A donor off centre in a square quantum well in a magnetic field

An electron between hard walls at z = 0 and 1 has H = ½(p + A)² − 1/r, with r measured from z = 0.125 on the axis, and A = 2.5(−y, x), in effective atomic units. In the continuum, enclose E, the lowest level with L_z = 0, measured from ½π² + 2.5.

Bounds are rounded outwards (lower ones down, upper ones up), with the costs Δ rounded down, and θ and the lowest K up. Percentages come from the printed bounds, and the one after “at most” is rounded up.

With ρ the distance in the plane, 1/r ≤ 1/ρ, and dropping the diamagnetic term gives the two-dimensional level n = 1/2, E ≥ −2 − 2.5, the last term being B(L_z − 1)/2.

Subband n is sin(nπz). The next six subbands, 2, 3, 4, 5, 6 and 7, cost 3, 8, 15, 24, 35 and 48 times ½π² more than the lowest, or at least Δ = 14.8, 39.4, 74, 118, 172 and 236. Hydrogen's ground state and the diamagnetic inequality give ⟨1/r⟩ ≤ √(2⟨K⟩) for the whole kinetic energy K. The ratio of that bound to K's excess over the threshold falls as K grows. So in the higher subbands it is greatest at their lowest K, about 22.3, where it's √44.6/14.8 ≤ θ = 0.46. So 0.54Δ is left after the attraction. Let V(ρ) be the elements of 1/r from the lowest subband, with V₁ the diagonal one. Keeping that subband alone, the planar well of depth V₁ bounds E from above. Completing a square with each higher subband's remaining cost gives the deeper well W = V₁ + ΣV²/(0.54Δ), which bounds it from below. The table shows three of the V. Its W sums five, unrounded, and charges the rest of the variance to the sixth Δ.
ρ | 1/ρ | V₁ | V to 2 | V to 3 | V to 4 | variance of 1/r | W | 0.7/ρ − 0.36 + 3.125ρ²
0.04 | 25.0 | 3.92 | 2.7 | 1.9 | 1.3 | 15 | 5.08 | 17.1
0.06 | 16.7 | 3.64 | 2.3 | 1.4 | 0.86 | 8.3 | 4.40 | 11.3
0.09 | 11.1 | 3.33 | 1.8 | 0.93 | 0.48 | 4.5 | 3.79 | 7.44
0.1 | 10.0 | 3.25 | 1.7 | 0.82 | 0.39 | 3.7 | 3.64 | 6.67
0.2 | 5.00 | 2.60 | 0.94 | 0.25 | 0.060 | 0.95 | 2.71 | 3.27
0.3 | 3.33 | 2.17 | 0.57 | 0.070 | 0.0045 | 0.33 | 2.21 | 2.25
0.4 | 2.50 | 1.84 | 0.36 | 0.0099 | −0.0025 | 0.13 | 1.86 | 1.89
0.6 | 1.67 | 1.40 | 0.17 | −0.015 | 2.6e-4 | 0.029 | 1.41 | 1.93
0.9 | 1.11 | 1.02 | 0.067 | −0.012 | 0.0018 | 0.0046 | 1.02 | 2.95
1 | 1.00 | 0.928 | 0.051 | −0.0098 | 0.0017 | 0.0027 | 0.928 | 3.47
The last column is proved to exceed W, so E ≥ −2.5 + 0.36 − 0.7²/(2·0.5²) ≥ −3.12. The mean squared separation along z is 1·(43/192 − 0.5/π²) ≈ 0.173298, so far out V₁ ≈ 1/ρ − 0.0866/ρ³.

Fine staircases put V₁'s level between −1.7393 and −1.7301, so E ≤ −1.7301. All the V² add up to the variance of 1/r in the lowest subband, so W's sum can stop after a few terms, with the remainder charged to the next Δ:
terms | next Δ | lower | gap/binding | seconds
0 | 14.8 | −1.8268 | 5.6% | 0.4
1 | 39.4 | −1.8076 | 4.5% | 0.4
2 | 74 | −1.8047 | 4.3% | 0.4
3 | 118 | −1.8040 | 4.3% | 0.4
5 | 236 | −1.8034 | 4.2% | 0.4
So one subband misses at most 4.3% of the binding energy, which is taken at the upper bound. The staircases' own error is 13% of the last gap.

The one-subband state has ⟨ρ⟩ ≈ 0.504 and ⟨V₁⟩ ≈ 1.79, and ⟨V²⟩/Δ is 0.44/14.8 ≈ 0.030 for 2, 0.10/39.4 ≈ 0.0025 for 3, 0.043/74 ≈ 5.8e-4 for 4, 0.016/118 ≈ 1.4e-4 for 5 and 0.0042/172 ≈ 2.4e-5 for 6 (uncertified).

Moving the donor (at the centre only odd n couple):
its z | θ | lower | upper | gap/binding
0.5 | 0.25 | −2.5273 | −2.4720 | 2.2%
0.375 | 0.46 | −2.476 | −2.351 | 5.3%
0.25 | 0.46 | −2.201 | −2.059 | 6.9%
0.125 | 0.46 | −1.8034 | −1.7301 | 4.2%
0 | 0.46 | −1.4898 | −1.4592 | 2.1%
−0.25 | 0.46 | −1.1176 | −1.1044 | 1.2%